Free energy of the hard-core lattice gas on the prismatic pentagonal lattice with two types of bond

The infinite prismatic pentagonal lattice has sites A, B and C in each cell (x,y). With a bare letter meaning cell 0, the bonds of type 1 are the translates of A–B, A–B(−1,0), A–C(0,−1) and B–C; those of type 2 are the translates of C–C(1,0). Each site holds n = 0 or 1 particles. The Boltzmann weight has a factor (1 − nᵢnⱼ) for each bond of type 1, (5/3)^(nᵢnⱼ) for each bond of type 2 and 10^nᵢ for each site. Z sums these weights on a box of N sites with free boundaries. Bound p = lim (ln Z)/N, which is −βf per site.

Bounds are rounded outwards (lower ones down, upper ones up). Gaps and percentages come from the printed numbers.

Label sublattices by y mod 2, and give the states 0, 1 independent probabilities (1, 0) on A₀, B₁ and C₀; (1/11, 10/11) on A₁ and B₀; (1/25, 24/25) on C₁, which breaks no exclusion. By Gibbs–Bogoliubov, p is at least any state's entropy plus its mean log weight, here 0.12954 + 0.15360 ln(5/3) + 0.46303 ln 10, so p ≥ 1.2741.

Order the sites by y, then x, then letter, and write the weight as a product of one factor W per site, which depends on that site and on a few earlier ones, its shield. Summing over the last site turns its W into a number R(shield), and so on backwards, so each site multiplies Z by between min R and max R. Moving a positive factor from some sites in one W to their translates in another leaves p unchanged, and can make R more even. Each site is numbered 0, and its shield 1, 2, … is the first k of its list, but always includes those before the semicolon, with which it interacts.
A: B(−1,0), C(0,−1); C(1,−1), C(−1,0), C(2,−1), C(3,−1), C(−2,0), C(4,−1), C(−3,0), C(5,−1)
B: A; C(1,−1), C(−1,0), C(2,−1), C(3,−1), C(−2,0), C(4,−1), C(−3,0), C(5,−1), C(6,−1)
C: B, C(−1,0); C(2,−1), C(1,−1), C(3,−1), C(−2,0), C(4,−1), C(−3,0), C(5,−1), C(−4,0)
States that break an exclusion within the shield cannot occur, and are left out.

With nothing moved, only the sites that interact with site 0 matter.
A: W = (1 − n₀n₁)(1 − n₀n₂) · 10^n₀, so R(00) = 1 + 10 = 11, R(01) = R(10) = R(11) = 1.
B: W = (1 − n₀n₁) · 10^n₀, so R(0) = 1 + 10 = 11, R(1) = 1.
C: W = (1 − n₀n₁) · (5/3)^(n₀n₂) · 10^n₀, so R(00) = 1 + 10 = 11, R(01) = 1 + 50/3 = 53/3, R(10) = R(11) = 1.
Hence 1 × 1 × 1 ≤ e^(3p) ≤ 11 × 11 × 53/3, and 0.000 ≤ p ≤ 2.556.

At k = 1, move factors from 1 of A to 0 of B; 2 of A to 0 of C; 1 of B to 0 of A; 1 of C to 0 of B and 2 of C to 0 of C.
A: W = (1 − n₀n₁)(1 − n₀n₂) · 10^n₀ · (8/3)^(n₁ + n₂) · (2/3)^n₀, so R(00) = 1 + 20/3 = 23/3, R(01) = R(10) = 8/3, R(11) = 64/9.
B: W = (1 − n₀n₁) · 10^n₀ · (3/8)^n₀ · (3/2)^n₁ · (1/7)^n₀, so R(0) = 1 + 15/28 = 43/28, R(1) = 3/2.
C: W = (1 − n₀n₁) · (5/3)^(n₀n₂) · 10^n₀ · (3/8)^n₀ · 7^n₁ · (5/4)^(n₀ − n₂), so R(00) = 1 + 75/16 = 91/16, R(01) = 4/5 + 25/4 = 141/20, R(10) = 7, R(11) = 28/5.
Hence 8/3 × 3/2 × 28/5 ≤ e^(3p) ≤ 23/3 × 43/28 × 141/20, and 1.036 ≤ p ≤ 1.473.

At k = 2, move factors from 1 of A to 0 of B; 2 of A to 0 of C; 1 of B to 0 of A; 2 of B to 0 of C; 1 of C to 0 of B; 2 of C to 0 of C and 1,2 of A to 0,2 of B.
A: W = (1 − n₀n₁)(1 − n₀n₂) · 10^n₀ · 6^(n₁ − n₁n₂ + n₂) · (1/2)^n₀, and R = 1 + 5 = 6 always.
B: W = (1 − n₀n₁) · 10^n₀ · (1/6)^(n₀ − n₀n₂) · 2^n₁ · (2/3)^n₂ · (1/5)^n₀, so R(00) = R(11) = 1 + 1/3 = 4/3, R(01) = R(10) = 2/3 + 4/3 = 2.
C: W = (1 − n₀n₁) · (5/3)^(n₀n₂) · 10^n₀ · (1/6)^n₀ · (3/2)^n₀ · 5^n₁ · (5/4)^(n₀ − n₂), so R(00) = 1 + 25/8 = 33/8, R(01) = 4/5 + 25/6 = 149/30, R(10) = 5, R(11) = 4.
Hence 6 × 4/3 × 4 ≤ e^(3p) ≤ 6 × 2 × 5, and 1.155 ≤ p ≤ 1.365.

Next, arbitrary moved factors are optimized for each side separately, the lower one by a local search. The upper bound is then the Markov entropy decomposition, which replaces the entropy per site by that of a site given its shield. Gaps are relative to Δ ≈ 1.30, the midpoint of the best bounds.
k | shield states | p ≥ | p ≤ | gap/Δ | time
1 | 10 | 1.131 | 1.372 | 19% | 0.1 s
2 | 12 | 1.226 | 1.347 | 9.3% | 0.09 s
3 | 24 | 1.237 | 1.320 | 6.4% | 0.1 s
4 | 44 | 1.274 | 1.309 | 2.7% | 0.1 s
6 | 176 | 1.285 | 1.304 | 1.5% | 0.2 s
8 | 704 | 1.290 | 1.301 | 0.85% | 0.8 s
10 | 2,816 | 1.2925 | 1.2990 | 0.50% | 37 s

Adding C(−1,0) for A, C(2,−1) for B and C(1,−1) for C at k = 4 divides the gap by 2.4, while adding C(1,−1) for A, C(−1,0) for B and C(2,−1) for C at k = 3 removes 31% of it. The table's lower bounds first beat the product state's at k = 6. The Bethe approximation, 1.2928, is not excluded by the bounds. At k = 6, the upper bound is 2.556 with nothing moved, 1.372 with one-site factors, 1.310 with pairs and 1.304 with triples, as with all factors.

The local distribution that attains the k = 10 upper bound has, uncertified, ⟨nᵢnⱼ⟩ = 0.426 on type 2 and ⟨nᵢ⟩ = 0.432, against 0.461 and 0.463 in the product state. With the weight 10^(nᵢ) changed to w^(nᵢ), the bounds on p are these.
w | product state ≥ | k = 6 ≥ | k = 6 ≤
4 | 0.867 | 0.9272 | 0.9317
6 | 1.042 | 1.0809 | 1.0898
8 | 1.171 | 1.194 | 1.209
10 | 1.274 | 1.285 | 1.304
15 | 1.464 | 1.454 | 1.484
20 | 1.602 | 1.577 | 1.616